A parabolic quantum dot with Dresselhaus coupling and an exchange field

An electron in the continuum plane has H = ½π² + ½r² + (1/3)(σ_xπ_x − σ_yπ_y) + σ_z, with π = p, Pauli matrices σ and ħ = m = e = 1. Enclose E, the second level with J = L_z − σ_z/2 = −5/2.

Bounds, including intermediate ones, are rounded outwards (lower ones down, upper ones up). Relative gaps and percentages come from the printed numbers.

With n₊ and n₋ circular quanta, L_z = n₊ − n₋ and the energy is 1 + n₊ + n₋ + σ_z. The coupling raises n₊ while turning ↓ to ↑, with the squared element (1/9)(n₊ + 1), and raises n₋ while turning ↑ to ↓, with (1/9)(n₋ + 1). The sector is a chain with energies aᵢ and bonds bᵢ from i to i + 1:
i | n₊, n₋, spin | aᵢ | bᵢ²
0 | 0, 2, ↑ | 4 | 1/3
1 | 0, 3, ↓ | 3 | 1/9
2 | 1, 3, ↑ | 6 | 4/9
3 | 1, 4, ↓ | 5 | 2/9
4 | 2, 4, ↑ | 8 | 5/9
5 | 2, 5, ↓ | 7 | 1/3
6 | 3, 5, ↑ | 10 | 2/3
7 | 3, 6, ↓ | 9 | 4/9

Cutting the chain gives upper bounds. For lower bounds, Cauchy–Schwarz trades each bond b of the tail for shifts −w and −b²/w of its two sites. If the tail then stays above ε, there are at most as many levels below ε as negative pivots dᵢ = aᵢ − ε − bᵢ²/dᵢ₊₁.

Keep 3 sites, with w alternating between 0.66 and 0.072 from b₂ on. Site 3 becomes 5 − 0.072 − (4/9)/0.66 ≥ 4.2545, and site 4 becomes 8 − 0.66 − (2/9)/0.072 ≥ 4.2535. Every two sites these rise by 1.8 and 0.46. At ε = 4.2471:
  d₂ = 1.7529 − 0.66 ≈ 1.0929
  d₁ = −1.2471 − (1/9)/1.0929 ≈ −1.348766
  d₀ = −0.2471 + (1/3)/1.348766 ≈ 0.000039
With one negative pivot, E ≥ 4.2471. The plain cut at ε = 4.2532 has
  d₂ = 1.7468
  d₁ = −1.2532 − (1/9)/1.7468 ≈ −1.31681
  d₀ = −0.2532 + (1/3)/1.31681 ≈ −0.000063
With two negative pivots, E ≤ 4.2532.

Keep 6 sites, with w alternating between 0.06 and 0.15 from b₅ on. Site 6 becomes 10 − 0.15 − (1/3)/0.06 ≥ 4.2944444, and site 7 becomes 9 − 0.06 − (2/3)/0.15 ≥ 4.4955555. Every two sites these rise by 0.15 and 1.3. At ε = 4.2473551:
  d₅ = 2.7526449 − 0.06 ≈ 2.6926449
  d₄ = 3.7526449 − (5/9)/2.6926449 ≈ 3.546321535
  d₃ = 0.7526449 − (2/9)/3.546321535 ≈ 0.6899821606
  d₂ = 1.7526449 − (4/9)/0.6899821606 ≈ 1.108505863
  d₁ = −1.2473551 − (1/9)/1.108505863 ≈ −1.347590123
  d₀ = −0.2473551 + (1/3)/1.347590123 ≈ 0.000000032
With one negative pivot, E ≥ 4.2473551. The plain cut at ε = 4.2473562 has
  d₅ = 2.7526438
  d₄ = 3.7526438 − (5/9)/2.752644 ≈ 3.550818
  d₃ = 0.7526438 − (2/9)/3.550818 ≈ 0.6900604
  d₂ = 1.7526438 − (4/9)/0.6900604 ≈ 1.1085778
  d₁ = −1.2473562 − (1/9)/1.1085778 ≈ −1.34758472
  d₀ = −0.2473562 + (1/3)/1.34758472 ≈ −0.000000076
With two negative pivots, E ≤ 4.2473562.

In exact arithmetic, with gaps relative to the oscillator energy 1:
sites | first w | lower | upper | relative gap | seconds
2 | 0.11 | 4.245 | 4.264 | 0.019 | 0.04
3 | 0.66 | 4.2471 | 4.2532 | 0.0061 | 0.04
4 | 0.063 | 4.24735 | 4.24806 | 7.1e-4 | 0.04
5 | 0.21 | 4.247354 | 4.247399 | 4.5e-5 | 0.04
6 | 0.06 | 4.2473551 | 4.2473562 | 1.1e-6 | 0.04
8 | 0.059 | 4.24735513676 | 4.24735513709 | 3.3e-10 | 0.04

The eigenstate's weights on sites 0 to 5 are about 0.8224, 0.1510, 0.0136, 0.0127, 2.3e-4 and 1.7e-5 (uncertified). They give ⟨σ_z⟩ ≈ 0.673. Second-order perturbation theory from site 0 gives 4 + (1/3)/1 ≈ 4.3333, which is above the best upper bound by 8.6% of 1.

The lowest level at six values of J:
J | without the coupling | lower | upper
3/2 | 1 | 0.92637 | 0.92638
1/2 | 0 | −0.03727 | −0.03726
−1/2 | 1 | 0.86538 | 0.86539
−3/2 | 2 | 1.78139 | 1.78140
−5/2 | 3 | 2.70642 | 2.70643
−7/2 | 4 | 3.63807 | 3.63808
Of these, J = 1/2 is the lowest. Any other J has n₊ ≥ 2 or n₋ ≥ 4, so its quanta carry at least 2. Completing squares with a share 0.25 of that energy absorbs the coupling, and leaves at least 1 + 0.75·2 + min(−1 − (1/9)/0.25, 1 − (1/9)/0.25) ≥ 1.055, so J = 1/2 is the ground state.